H in a harmonic well, odd in z: a two-sided bound from Temple's inequality, and the terms that raise the lower bound

An electron moves at distance r from a charge 1 fixed at the origin, and at distance ρ from the z axis. A harmonic trap centred on the origin has frequency 0.15 along z and 0 across. E is the lowest level with angular momentum 0 about the z axis that is odd in z. In atomic units
  H = −∇²/2 + V, with V = 9z²/800 − 1/r.
The task is to bound E from both sides, without a basis set. Proved bounds are rounded outwards at each step, starting from unrounded values. The window and the final percentages come from the printed energies, and a number after “at most” is rounded up.

The configurations are 0 ≤ ρ ≤ r, and V = −1/r + 9r²/800 − 9ρ²/800. The lowest state is unique and has no nodes beyond those that its symmetry forces, so it is χ times a function of r and ρ, where χ = z. As ∇²χ = 0, ∇²(χf) = χΔf, where Δf = ∇²f + 2∇χ·∇f/χ. Then
  |∇r|² = 1, |∇ρ|² = 1, ∇r·∇ρ = ρ/r, Δr = 4/r, Δρ = 1/ρ.

Let E₁ be the next level among states of this form, or the start of their continuum if there is none. On these states (H − E)(H − E₁) ≥ 0, as no level lies between. For a trial state with mean ⟨H⟩ < E₁ and variance σ² = ⟨H²⟩ − ⟨H⟩², that gives
  ⟨H⟩ − σ²/(E₁ − ⟨H⟩) ≤ E ≤ ⟨H⟩ (Temple's inequality).
E₁ may be replaced by a proved lower bound that is still above ⟨H⟩, but not by a variational estimate, which is too high. So first bound E₁ from below.

Share the kinetic energy between K = −κ∇²/2 − 1/r and L = −η²∇²/2 + 9z²/800, with κ + η² = 1.
Take K first. This is hydrogen-like, with levels −1/(2κn²), and among all states with this symmetry there is one with n = 2 below those with n = 3. So its two lowest levels are at least K₀ = −1/(8κ) and K₁ = −1/(18κ).
Now take L. This is an oscillator with frequencies 0 across the axis and 0.15η along it. Motion across the axis is free, so the spectrum is continuous from its lowest point. So its two lowest levels are at least L₀ = 0.225η and L₁ = 0.225η.
By Weyl's inequality, E₁ is at least K₁ + L₀ and at least K₀ + L₁. Scan η from 0 to 0.95 in steps of 0.05. Some of the results, including the best, are:
  η | K₁ + L₀ | K₀ + L₁
  0 | −0.056 | −0.125
  0.3 | 0.006 | −0.070
  0.6 | 0.048 | −0.061
  0.9 | −0.090 | −0.456
  0.65 | 0.050 | −0.071
The best is η = 0.65, which proves E₁ ≥ 0.050.

Another way is to use 1/r ≤ 1/ρ, where ρ is the distance from the axis. The motions along and across the axis then separate. Across it, there is a two-dimensional hydrogen-like atom, with levels −1/(2n²), and with this angular momentum the lowest two have n = 1/2 and 3/2, and are −2 and −2/9. Along it, there is an oscillator of frequency 0.15, whose two lowest levels of this symmetry are 0.225 and 0.525. Exciting one or the other gives at least 0.002 or −1.475, which proves E₁ ≥ −1.475.

The better of these is E₁ ≥ 0.05. Now take ψ = χP exp(−S). For any function g,
  H(χg exp(−S)) = χ(Wg + ∇S·∇g − Δg/2) exp(−S), with W = V + ΔS/2 − |∇S|²/2.
The variance is the mean square of Hψ/ψ − ⟨H⟩, the deviation of the local energy. Each round shows how much of it lies in a few regions, but chooses its term by scanning a fixed list of 17 terms for P and 3 for S, with S limited to three terms in all. A constant in a denominator is tried at two values, and the better is used. Terms are ranked by the lower bound that they give. The best term, one of the next four, the one with the lowest ⟨H⟩ and a few drawn at random are shortlisted and optimized more thoroughly, and the best of them is kept. A large variational calculation, which is no part of the proof, is done first to set the regions and the constants, to measure gains and to judge when to stop.
The tables below are only computed. Those of the shortlists use unrounded values, and leave out near-ties with the best. For each state that is kept, P is optimized again after S is rounded, and ⟨H⟩ and σ² are enclosed by quadrature with rigorous error bounds.

Start with S = 0.72r and P = 1. The local energy is
  W = 0.44/r − 0.2592 + 0.01125r² − 0.01125ρ²,
so its mean and variance follow from those of its terms, which are shown rounded:
  term | mean | covariances with the terms so far
  1/r | 0.36000 | 0.043200
  r² | 14.468 | −1.7361, 181.40
  ρ² | 5.7870 | −0.6944, 72.56, 55.816
Then ⟨H⟩ ≈ −0.00314 and σ² ≤ 0.00971. Temple's correction is at most 0.00971/0.0531 ≤ 0.183, which proves −0.187 ≤ E ≤ −0.0031.

Round 1. Of four regions, which may overlap, those with the most variance are:
  region | probability | share of σ² | mean deviation there
  r < 1.5 | 7% | 29% | 0.16
  r > 6 | 7% | 41% | 0.15
  ρ < 0.6 | 9% | 25% | 0.08
With S = αr, some shortlisted terms for P have these values of ∇S·∇g − Δg/2:
  g = ρ⁴: 4αρ⁴/r − 8ρ²
  g = rρ⁴: −8rρ² − 6ρ⁴/r + 5αρ⁴
  g = rρ²: −2r − 4ρ²/r + 3αρ²
With all the parameters optimized again for each shortlisted term:
  term | its coefficient | ⟨H⟩ | σ² | lower bound
  ρ⁴ in P | no gain (meaning under about 1% of what is left to gain)
  rρ⁴ in P | no gain
  r² − ρ² in S | 0.043 | −0.01766 | 4.55×10⁻⁴ | −0.0244
  rρ² in P | −0.00074 | −0.00264 | 0.00948 | −0.183
  r² in S | 0.044 | −0.01128 | 0.00205 | −0.0447
Keep r² − ρ² in S. Rounded, S = 0.51r + 0.043(r² − ρ²) and P = 1.
Then ⟨H⟩ ≈ −0.017590 and σ² ≤ 4.60×10⁻⁴. Temple's correction is at most 4.60×10⁻⁴/0.0675 ≤ 0.00682, which proves −0.02441 ≤ E ≤ −0.01758.

Round 2. Of four regions, which may overlap, those with the most variance are:
  region | probability | share of σ² | mean deviation there
  r > 6 | 9% | 41% | 0.040
  ρ < 0.6 | 6% | 10% | −0.019
  ρ > 5 | 8% | 30% | 0.034
With S = αr + β(r² − ρ²), some shortlisted terms for P have these values of ∇S·∇g − Δg/2:
  g = r²: −5 + 2αr + 4βr² − 4βρ²
  g = r: −2/r + α + 2βr − 2βρ²/r
  g = ρ²/(2 + r): −2/(2 + r) + 2αρ²/(r(2 + r)) + 4ρ²/(r(2 + r)²) − αρ²/(2 + r)² − 2βrρ²/(2 + r)² + 2βρ⁴/(r(2 + r)²) − ρ²/(2 + r)³
With all the parameters optimized again for each shortlisted term:
  term | its coefficient | ⟨H⟩ | σ² | lower bound
  r² in S | 0.015 | −0.019000 | 1.08×10⁻⁴ | −0.02057
  r² in P | −0.0077 | −0.018899 | 1.46×10⁻⁴ | −0.02102
  r in P | −0.086 | −0.018782 | 1.92×10⁻⁴ | −0.02158
  ρ² in S | 0.015 | −0.019000 | 1.08×10⁻⁴ | −0.02057
  ρ²/(2 + r) in P | −0.092 | −0.019090 | 6.84×10⁻⁵ | −0.02008
Keep ρ²/(2 + r) in P. Rounded, S = 0.46r + 0.052(r² − ρ²) and P = 1 − 0.09ρ²/(2 + r).
Then ⟨H⟩ ≈ −0.019085 and σ² ≤ 6.92×10⁻⁵. Temple's correction is at most 6.92×10⁻⁵/0.0690 ≤ 0.00101, which proves −0.02010 ≤ E ≤ −0.01908.

Round 3. Of four regions, which may overlap, those with the most variance are:
  region | probability | share of σ² | mean deviation there
  r > 6 | 6% | 50% | 0.012
  ρ < 0.6 | 6% | 16% | −0.003
  ρ > 5 | 5% | 33% | 0.004
With S = αr + β(r² − ρ²), some shortlisted terms for P have these values of ∇S·∇g − Δg/2:
  g = r² − ρ²: −3 + 2αr − 2αρ²/r + 4βr² − 4βρ²
With all the parameters optimized again for each shortlisted term:
  term | its coefficient | ⟨H⟩ | σ² | lower bound
  ρ² in S | 0.0061 | −0.019131 | 5.21×10⁻⁵ | −0.01988
  r in P | no gain
  r² − ρ² in P | −0.0082 | −0.019165 | 2.77×10⁻⁵ | −0.01957
  r² in S | 0.0061 | −0.019131 | 5.21×10⁻⁵ | −0.01988
Keep r² − ρ² in P. Rounded, S = 0.468r + 0.04(r² − ρ²) and P = 1 − 0.08ρ²/(2 + r) − 0.0086(r² − ρ²).
Then ⟨H⟩ ≈ −0.0191607 and σ² ≤ 2.88×10⁻⁵. Temple's correction is at most 2.88×10⁻⁵/0.0691 ≤ 4.17×10⁻⁴, which proves −0.019578 ≤ E ≤ −0.019160.

Round 4. Of four regions, which may overlap, those with the most variance are:
  region | probability | share of σ² | mean deviation there
  r > 6 | 5% | 46% | 0.007
  ρ < 0.6 | 7% | 20% | −0.0018
  ρ > 5 | 5% | 33% | 0.003
With S = αr + β(r² − ρ²), some shortlisted terms for P have these values of ∇S·∇g − Δg/2:
  g = r²ρ²: −2r² − 9ρ² + 4αrρ² + 4βr²ρ² − 4βρ⁴
  g = ρ²/r: −2/r + 3ρ²/r³ + αρ²/r² − 2βρ²/r + 2βρ⁴/r³
  g = ρ⁶/r⁵: −18ρ⁴/r⁵ + 25ρ⁶/r⁷ + αρ⁶/r⁶ − 10βρ⁶/r⁵ + 10βρ⁸/r⁷
  g = ρ⁴: 4αρ⁴/r − 8ρ²
With all the parameters optimized again for each shortlisted term:
  term | its coefficient | ⟨H⟩ | σ² | lower bound
  r²ρ² in P | 0.0000097 | −0.0191901 | 2.07×10⁻⁵ | −0.019489
  ρ²/r in P | no gain
  ρ² in S | 0.0041 | −0.0191832 | 2.08×10⁻⁵ | −0.019483
  ρ⁶/r⁵ in P | 0.0012 | −0.0191662 | 2.71×10⁻⁵ | −0.019558
  ρ⁴ in P | 0.000011 | −0.0191885 | 2.10×10⁻⁵ | −0.019492
  r² in P | 0.0013 | −0.0191789 | 2.48×10⁻⁵ | −0.019537
Keep ρ² in S, although r²ρ² in P gives a lower ⟨H⟩. Rounded, S = 0.467r + 0.04(r² − ρ²) + 0.004ρ² and P = 1 − 0.067ρ²/(2 + r) − 0.0088(r² − ρ²).
Then ⟨H⟩ ≈ −0.0191811 and σ² ≤ 2.11×10⁻⁵. Temple's correction is at most 2.11×10⁻⁵/0.0691 ≤ 3.06×10⁻⁴, which proves −0.019488 ≤ E ≤ −0.019181.

Round 5. Of four regions, which may overlap, those with the most variance are:
  region | probability | share of σ² | mean deviation there
  r < 1.5 | 5% | 26% | 0.002
  r > 6 | 5% | 35% | within ±0.0005
  ρ < 0.6 | 7% | 27% | −0.0009
With S = αr + β(r² − ρ²) + γρ², some shortlisted terms for P have these values of ∇S·∇g − Δg/2:
  g = ρ⁴/r²: −8ρ²/r² + 9ρ⁴/r⁴ + 2αρ⁴/r³ − 4βρ⁴/r² + 4βρ⁶/r⁴ + 8γρ⁴/r² − 4γρ⁶/r⁴
  g = ρ⁴/r: −8ρ²/r + 5ρ⁴/r³ + 3αρ⁴/r² − 2βρ⁴/r + 2βρ⁶/r³ + 8γρ⁴/r − 2γρ⁶/r³
  g = ρ⁴: −8ρ² + 4αρ⁴/r + 8γρ⁴
With all the parameters optimized again for each shortlisted term:
  term | its coefficient | ⟨H⟩ | σ² | lower bound
  ρ⁴/r² in P | 0.0052 | −0.0191977 | 1.04×10⁻⁵ | −0.019347
  ρ⁴/r in P | 0.0011 | −0.0192092 | 3.10×10⁻⁶ | −0.019254
  ρ⁴ in P | 0.00016 | −0.0191971 | 1.15×10⁻⁵ | −0.019364
Keep ρ⁴/r in P. Rounded, S = 0.488r + 0.0668(r² − ρ²) + 0.0157ρ² and P = 1 − 0.00005ρ²/(2 + r) + 0.0274(r² − ρ²) + 0.0011ρ⁴/r.
Then ⟨H⟩ ≈ −0.01920913 and σ² ≤ 3.13×10⁻⁶. Temple's correction is at most 3.13×10⁻⁶/0.0692 ≤ 4.53×10⁻⁵, which proves −0.0192545 ≤ E ≤ −0.0192091.

Round 6. Of four regions, which may overlap, those with the most variance are:
  region | probability | share of σ² | mean deviation there
  r < 1.5 | 5% | 28% | 0.0010
  r > 6 | 5% | 20% | 0.0003
  ρ < 0.6 | 7% | 17% | −0.0007
With S = αr + β(r² − ρ²) + γρ², some shortlisted terms for P have these values of ∇S·∇g − Δg/2:
  g = r: −2/r + α + 2βr − 2βρ²/r + 2γρ²/r
  g = ρ²/r: −2/r + 3ρ²/r³ + αρ²/r² − 2βρ²/r + 2βρ⁴/r³ + 4γρ²/r − 2γρ⁴/r³
  g = rρ⁴: −8rρ² − 6ρ⁴/r + 5αρ⁴ + 2βrρ⁴ − 2βρ⁶/r + 8γrρ⁴ + 2γρ⁶/r
  g = r³: −9r + 3αr² + 6βr³ − 6βrρ² + 6γrρ²
With all the parameters optimized again for each shortlisted term:
  term | its coefficient | ⟨H⟩ | σ² | lower bound
  r in P | 0.076 | −0.01921052 | 7.23×10⁻⁷ | −0.0192210
  ρ²/r in P | −0.0077 | −0.01920953 | 1.95×10⁻⁶ | −0.0192377
  rρ⁴ in P | −0.0000010 | −0.01920882 | 3.09×10⁻⁶ | −0.0192535
  r³ in P | −0.0010 | −0.01921101 | 9.02×10⁻⁷ | −0.0192240
  ρ²/(30 + r²) in P | 0.28 | −0.01921019 | 1.33×10⁻⁶ | −0.0192293
Keep r in P, although r³ in P gives a lower ⟨H⟩. Rounded, S = 0.57r + 0.0601(r² − ρ²) + 0.0113ρ² and P = 1 + 0.007ρ²/(2 + r) + 0.0308(r² − ρ²) + 0.00117ρ⁴/r + 0.073r.
Then ⟨H⟩ ≈ −0.01921052 and σ² ≤ 7.28×10⁻⁷. Temple's correction is at most 7.28×10⁻⁷/0.0692 ≤ 1.06×10⁻⁵, which proves −0.0192212 ≤ E ≤ −0.0192105.

Round 7. Of four regions, which may overlap, those with the most variance are:
  region | probability | share of σ² | mean deviation there
  r < 1.5 | 5% | 13% | 0.0001
  r > 6 | 5% | 41% | 0.0002
  ρ > 5 | 5% | 32% | 0.0001
With S = αr + β(r² − ρ²) + γρ², some shortlisted terms for P have these values of ∇S·∇g − Δg/2:
  g = ρ⁶/r⁵: −18ρ⁴/r⁵ + 25ρ⁶/r⁷ + αρ⁶/r⁶ − 10βρ⁶/r⁵ + 10βρ⁸/r⁷ + 12γρ⁶/r⁵ − 10γρ⁸/r⁷
With all the parameters optimized again for each shortlisted term:
  term | its coefficient | ⟨H⟩ | σ² | lower bound
  rρ⁴ in P | 0.0000021 | −0.01921122 | 5.90×10⁻⁷ | −0.0192197
  r³ in P | −0.00086 | −0.01921126 | 4.64×10⁻⁷ | −0.0192180
  ρ⁶/r⁵ in P | −0.0011 | −0.01921058 | 5.33×10⁻⁷ | −0.0192183
  ρ²/r in P | −0.0026 | −0.01921028 | 6.46×10⁻⁷ | −0.0192196
Keep r³ in P. Rounded, S = 0.54r + 0.0596(r² − ρ²) + 0.0086ρ² and P = 1 − 0.007ρ²/(2 + r) + 0.0283(r² − ρ²) + 0.00122ρ⁴/r + 0.043r − 0.00086r³.
Then ⟨H⟩ ≈ −0.019211248 and σ² ≤ 4.69×10⁻⁷. Temple's correction is at most 4.69×10⁻⁷/0.0692 ≤ 6.78×10⁻⁶, which proves −0.01921803 ≤ E ≤ −0.01921124.
Only seven rounds were planned, so stop here.

The window is 6.8×10⁻⁶ wide, at most 2.8×10⁻⁵ of the binding energy below the continuum for this symmetry at 0.225. The large variational calculation gives E ≈ −0.01921184 and E₁ ≤ 0.138 (computed). So 91% of the window lies below E, and a better bound on E₁ could cut Temple's correction by at most 56%.